Pair binding on the complete graph on 8 sites in the repulsive Hubbard model, over a range of U

The eight sites have one orbital each, and the 28 bonds are 1–2–…–8, 1–3, 1–4, 1–5, 1–6, 1–7, 1–8, 2–4, 2–5, 2–6, 2–7, 2–8, 3–5, 3–6, 3–7, 3–8, 4–6, 4–7, 4–8, 5–7, 5–8 and 6–8. The Hamiltonian is H = −t Σ hᵢⱼ + U Σ nᵢ↑nᵢ↓, where hᵢⱼ = Σσ (c†ᵢσ cⱼσ + h.c.) hops along a bond. Here t = 1, so energies are in units of t.

E(N) is the lowest energy of this finite model with N electrons, and Δ = E(6) + E(4) − 2E(5) is negative when a pair binds. What is its sign throughout 8 ≤ U ≤ 24?

Lower bounds are rounded down, and intervals where Δ's sign is proved are rounded inwards. Percentages come from the printed intervals.

The one-electron levels are −7 and 1 (seven times), so five free electrons leave an open shell, with three in the seven orbitals at 1. Values on a grid prove nothing in between, but each E is a minimum of functions linear in U, and so is concave. It therefore lies above the chord through any two lower bounds, between their points, and below the straight line ⟨H(U)⟩ of any one trial state, whose slope is that state's number of doubly occupied sites. The lower bounds below come from verified Cholesky factorizations (the numbers of multiplets are 784 for N = 4, 1568 for N = 5 and 3136 for N = 6; 14 s in all), and the lines from the lowest state at each point, rounded upwards.

U | E(4) ≥ | line above E(4) | E(5) ≥ | line above E(5) | E(6) ≥ | line above E(6)
8 | −10.2342 | −11.2606 + 0.1284U | −8.6259 | −9.9723 + 0.1684U | −7.0663 | −8.708 + 0.2053U
10 | −10.0026 | −11.0469 + 0.1045U | −8.3246 | −9.6711 + 0.1347U | −6.6998 | −8.3335 + 0.1634U
12 | −9.8125 | −10.8496 + 0.0865U | −8.0815 | −9.3969 + 0.1097U | −6.4056 | −7.9936 + 0.1324U
14 | −9.6541 | −10.67 + 0.0726U | −7.8821 | −9.1512 + 0.0907U | −6.1654 | −7.6899 + 0.1089U
16 | −9.5203 | −10.5074 + 0.0618U | −7.7160 | −8.9324 + 0.0761U | −5.9664 | −7.4204 + 0.0909U
20 | −9.3070 | −10.2278 + 0.0461U | −7.4562 | −8.5648 + 0.0555U | −5.6572 | −6.9701 + 0.0657U
24 | −9.1451 | −9.9988 + 0.0356U | −7.2630 | −8.2719 + 0.0421U | −5.4294 | −6.6144 + 0.0494U

The lines above the mean of E(4) and E(6) from U = 20 and 24 meet at U ≈ 21.817, at a height of −7.3794. The rival chord, under E(5), is at −7.3684 there and clears both ends too, so Δ < 0 on that whole interval. Between U = 20 and 24, the chord under E(5) minus the line −8.59895 + 0.0559U above the mean of E(4) and E(6) goes from 0.02475 to −0.00565, which gives Δ < 0 from 20 up to 23.256. The points were chosen one at a time, each near the middle of a long stretch that was still open. Using every interval's chords and the lines from its two ends, they decide this much:

point added | proved | share of the range left open
8 and 24 | Δ < 0 on (8, 8.28) and (23.45, 24) | 95%
16 | Δ < 0 on (8, 8.44), (15.3, 17.33) and (22.33, 24) | 74%
12 | Δ < 0 on (8, 8.76), (11, 13.47), (14.25, 17.33) and (22.33, 24) | 50%
20 | Δ < 0 on (8, 8.76), (11, 13.47) and (14.25, 24) | 19%
10 | Δ < 0 on (8, 13.47) and (14.25, 24) | 4.9%
14 | Δ < 0 on (8, 24) | 0%

Repulsion alone thus binds a pair here: at U = 14, two copies of the cluster gain at least 0.0547 (in units of t) by holding 4 and 6 electrons instead of 5 each.